Stability against breakup of charges (−1, +2, +1, −1) of masses (3, 1.5, 1, 1) in a plane

Four point charges move in a continuous plane, with H = Σ pᵢ²/2mᵢ + Σᵢ<ⱼ qᵢqⱼ/rᵢⱼ and ħ = 1. Particles 1 to 4 have charges −1, +2, +1, −1 and masses 3, 1.5, 1, 1. E is the bottom of the spectrum, at zero total momentum. Labels such as 12 name groups of particles. Is there a bound state, and by how much?

All bounds are rounded outwards (lower ones down, upper ones up). Percentages come from the printed numbers and, except the first trial function's, are rounded down.

By the HVZ theorem the continuum starts at the lowest breakup into two fragments. A trial energy proves binding only against lower bounds on those. A fragment with no attraction counts as 0, and a pair with attraction −g/r and ν = 1/mᵢ + 1/mⱼ has −2g²/ν. Triples are bounded below by a verified local energy (Barta) or by their pairs. Upper bounds come from Gaussians or from their own breakups. Rounded outwards:
12: g = 2, ν = 1, energy −8
13: g = 1, ν = 4/3, energy −1.5
24: g = 2, ν = 5/3, energy −4.8
34: g = 1, ν = 2, energy −1
123: [−8.0134, −8.0000], not shown to be below its pair 12
124: [−10.0035, −9.9639], at least 24% below its pair 12
134: [−1.5285, −1.5201], at least 1.3% below its pair 13
234: [−4.8073, −4.8000], not shown to be below its pair 24

The breakups are:
fragments | their charges | energy
124 + 3 | 0, +1 | [−10.0035, −9.9639]
12 + 34 | +1, 0 | −9
123 + 4 | +2, −1 | [−8.0134, −8.0000]
13 + 24 | 0, +1 | −6.3
234 + 1 | +2, −1 | [−4.8073, −4.8000]
134 + 2 | −1, +2 | [−1.5285, −1.5201]
14 + 23 | −2, +3 | 0
The lowest is 124 + 3.

A first trial function is exp(−Σ aᵢⱼrᵢⱼ²), with a₁₂ = 6.0, a₁₃ = 0.0060, a₂₄ = 0.76, a₃₄ = 0.0026 and the rest zero. Its kinetic energy is Σaν ≈ (6.0 × 1 + 0.0060 × 4/3 + 0.76 × 5/3 + 0.0026 × 2) ≈ 7.28. Each ⟨1/r⟩ is √(2π/Ω), where Ω is the pair's resistance in a network of conductances aᵢⱼ: Ω₁₂ = 0.1666, Ω₁₃ = 116.4, Ω₁₄ = 1.478, Ω₂₃ = 116.5, Ω₂₄ = 1.313, Ω₃₄ = 117.0. The potential energy is −2 × 6.141 − 0.2323 + 2.062 + 2 × 0.2322 − 2 × 2.188 − 0.2317 ≈ −14.60. The total, about −7.32, is 27% short of −10.0035.

Sums of such Gaussians, with every aᵢⱼ locally optimized as a random search adds terms, under a growing cap on their widths, give in ball arithmetic the upper bounds U. Margins are relative, and rounded down.
Gaussians | U | margin below −10.0035 | below −9.9639 (no proof) | seconds
1 | −7.50 | −25.1% | −24.8% | 0.06
3 | −9.30 | −7.04% | −6.67% | 0.2
8 | −9.85 | −1.54% | −1.15% | 0.6
20 | −9.9560 | −0.475% | −0.0793% | 1.2
60 | −9.9734 | −0.301% | 0.0953% | 2.6
200 | −9.9795 | −0.240% | 0.156% | 9.2

The best U is 0.016 below the fragments' own upper bound, but two upper bounds prove nothing. Binding stays unproved until 124 + 3 can be shown to lie above −9.9795. A separate splitting of H into triples gives E ≥ −10.391, so the binding energy is at most 0.428.

In the last trial state (⟨1/r⟩ is rounded so as to raise the energy, and ⟨r⟩ is uncertified):
pairs | qᵢqⱼ | ⟨1/r⟩ | ⟨r⟩ | ⟨r⟩ of the pair alone
12 | −2 | 7.6583 | 0.266 | 0.250
13 | −1 | 0.52932 | 4.07 | 0.667
14 | +1 | 2.7187 | 0.626 | –
23 | +2 | 0.49594 | 4.08 | –
24 | −2 | 3.6079 | 0.581 | 0.417
34 | −1 | 0.60773 | 4.05 | 1.00